Consistent marginals for a spin-½ Heisenberg strip with four sites, two triangles and one square per cell

Each cell n ∈ ℤ has spins aₙ, bₙ, cₙ and dₙ of length ½ (ħ = 1), and

H = Σₙ [0.5 (aₙ·bₙ + cₙ·dₙ) − aₙ·cₙ − bₙ·dₙ + 2 (bₙ·cₙ + dₙ·aₙ₊₁) − cₙ·bₙ₊₁].

Bound the ground-state energy per cell, e, by requiring a cluster's density matrix to look translation invariant.

Gaps and percentages come from the printed, rounded numbers, unless stated otherwise.

On the consecutive sites c₁, d₁, a₂, b₂, c₂, d₂, a₃ (written c₁…a₃), sharing each term equally among its copies gives

K = (1/2) a₂·b₂ + (1/4) (c₁·d₁ + c₂·d₂) − a₂·c₂ − b₂·d₂ + 2 b₂·c₂ − c₁·b₂ + d₁·a₂ + d₂·a₃,

whose translates add up to H. The sectors of K begin at −3.27933 for total spin ½ (14 multiplets), −2.421 for 3/2 (14), −1.329 for 5/2 (6) and 0.5 for 7/2 (1). So e ≥ −3.2794 (bounds are verified and rounded outwards). Averaged over translations, the true state has the same reduced density matrix (marginal) on c₁d₁a₂ and c₂d₂a₃, and minimizing ⟨K⟩ under that condition raises the bound to −3.2393. To see what matters, each row below requires one more operator to have the same mean on all its copies in the cluster. Each was picked for its gain and simplicity, from up to 13 tried at that step. Any last rows that gained almost nothing are left out.

operator | copies' means in the previous optimal density matrix | e ≥ | part of the full gain so far | lost if only this row is dropped (from unrounded values)
cₙ·aₙ₊₁ | 0.001, 0.12 | −3.2610 | 46% | 21%
dₙ·aₙ₊₁ | −0.693, −0.733 | −3.2405 | 97% | 22%
cₙ·dₙ | −0.127, −0.119 | −3.2393 | 100% | 3%

The multipliers of these conditions add terms that cancel between translates. Rounded, they give the certificate

K′ = 0.5 a₂·b₂ + 0.5 c₂·d₂ − a₂·c₂ − b₂·d₂ + 2 b₂·c₂ − c₁·b₂ + 1.6 d₁·a₂ + 0.4 d₂·a₃ − 0.9 c₁·a₂ + 0.9 c₂·a₃.

The sectors of K′ begin at −3.23961 for total spin ½, −3.199 for 3/2, −1.701 for 5/2 and 0.5 for 7/2. So e ≥ −3.2397. The last row's −3.2393 uses the multipliers before rounding, in a separate certificate.

On c₁…b₃, equal shares give −3.2332, and equal marginals on c₁…b₂ and c₂…b₃ give −3.2186.

operator | copies' means in the previous optimal density matrix | e ≥ | part of the full gain so far
aₙ·bₙ | −0.13, −0.02 | −3.2239 | 64%
cₙ·dₙ | −0.049, −0.120 | −3.2194 | 95%

Rounded, the multipliers of these conditions give

K″ = 0.1 a₂·b₂ + 0.4 a₃·b₃ + 0.4 c₁·d₁ + 0.1 c₂·d₂ − a₂·c₂ − b₂·d₂ + 2 b₂·c₂ − 0.5 c₁·b₂ − 0.5 c₂·b₃ + d₁·a₂ + d₂·a₃.

The lowest sectors of K″ begin at −3.21975 for total spin 0, −3.217 for 1 and −2.183 for 2. So e ≥ −3.2198. The last row's −3.2194 uses the multipliers before rounding, and the full −3.2186 uses all the conditions, in separate certificates.

Matrix-product states of bond dimension χ give e ≤ −3.070 (χ = 2), −3.190 (χ = 4), −3.21162 (χ = 8) and −3.21177 (χ = 16 to 32). The best product state found has −1.66365, so the correlation energy is about 1.54812. The table's three lower bounds impose no condition, equal means for the terms of H, and equal marginals. The gap from the third to −3.21177 is given relative to the correlation energy.

best cluster tried of each length | states | no condition | terms of H | marginals | gap | time
a₁…b₂ | 64 | −3.329 | −3.259 | −3.259 | 3.1% | 0.09 s
c₁…a₃ | 128 | −3.2794 | −3.248 | −3.2393 | 1.8% | 0.04 s
c₁…b₃ | 256 | −3.2332 | −3.2194 | −3.2186 | 0.44% | 0.07 s
b₁…b₃ | 512 | −3.259 | −3.2156 | −3.2130 | 0.079% | 0.1 s
a₁…b₃ | 1024 | −3.255 | −3.2153 | −3.21257 | 0.052% | 0.4 s
c₁…a₄ | 2048 | −3.247 | −3.2145 | −3.21202 | 0.016% | 1 s
c₁…b₄ | 4096 | −3.2203 | −3.21231 | −3.21189 | 0.0078% | 5 s

Hence −3.21189 ≤ e ≤ −3.21177. The lower bound comes from the marginals on c₁…b₄, by a separate certificate that is not printed. On c₁…b₄, operators outside H close 78% of the gap left at −3.21231.

uncertified mean | optimum on 7 spins | on 12 | trial state
aₙ·bₙ | −0.117 | −0.120 | −0.120
cₙ·dₙ | −0.120 | −0.120 | −0.120
aₙ·cₙ | 0.105 | 0.106 | 0.106
bₙ·dₙ | 0.105 | 0.106 | 0.106
bₙ·cₙ | −0.698 | −0.701 | −0.701
cₙ·bₙ₊₁ | 0.096 | 0.056 | 0.056
dₙ·aₙ₊₁ | −0.709 | −0.711 | −0.711
cₙ·aₙ₊₁ | 0.095 | 0.094 | 0.094

The optimum has entropy 1.08 bits on c₁…a₃ but 1.20 on c₁d₁a₂, a drop that no translation-invariant state can have. On c₁…b₄ the drop is 0.014 bits.

With coefficient g on O = bₙ·cₙ + dₙ·aₙ₊₁, equal marginals within c₁…a₄ and freshly optimized trial states with χ ≤ 16 give:

g | e ≥ | e ≤ | product state | gap | ⟨O⟩ at the optimum | in the trial state
0.5 | −1.3211 | −1.3159 | −1.0521 | 2.0% | −0.595 | −0.434
1 | −1.8649 | −1.8634 | −1.2317 | 0.24% | −1.238 | −1.239
2 | −3.21202 | −3.21177 | −1.66365 | 0.016% | −1.412 | −1.412
3 | −4.65024 | −4.64978 | −2.12923 | 0.018% | −1.456 | −1.456
4 | −6.11643 | −6.11597 | −2.60862 | 0.013% | −1.474 | −1.474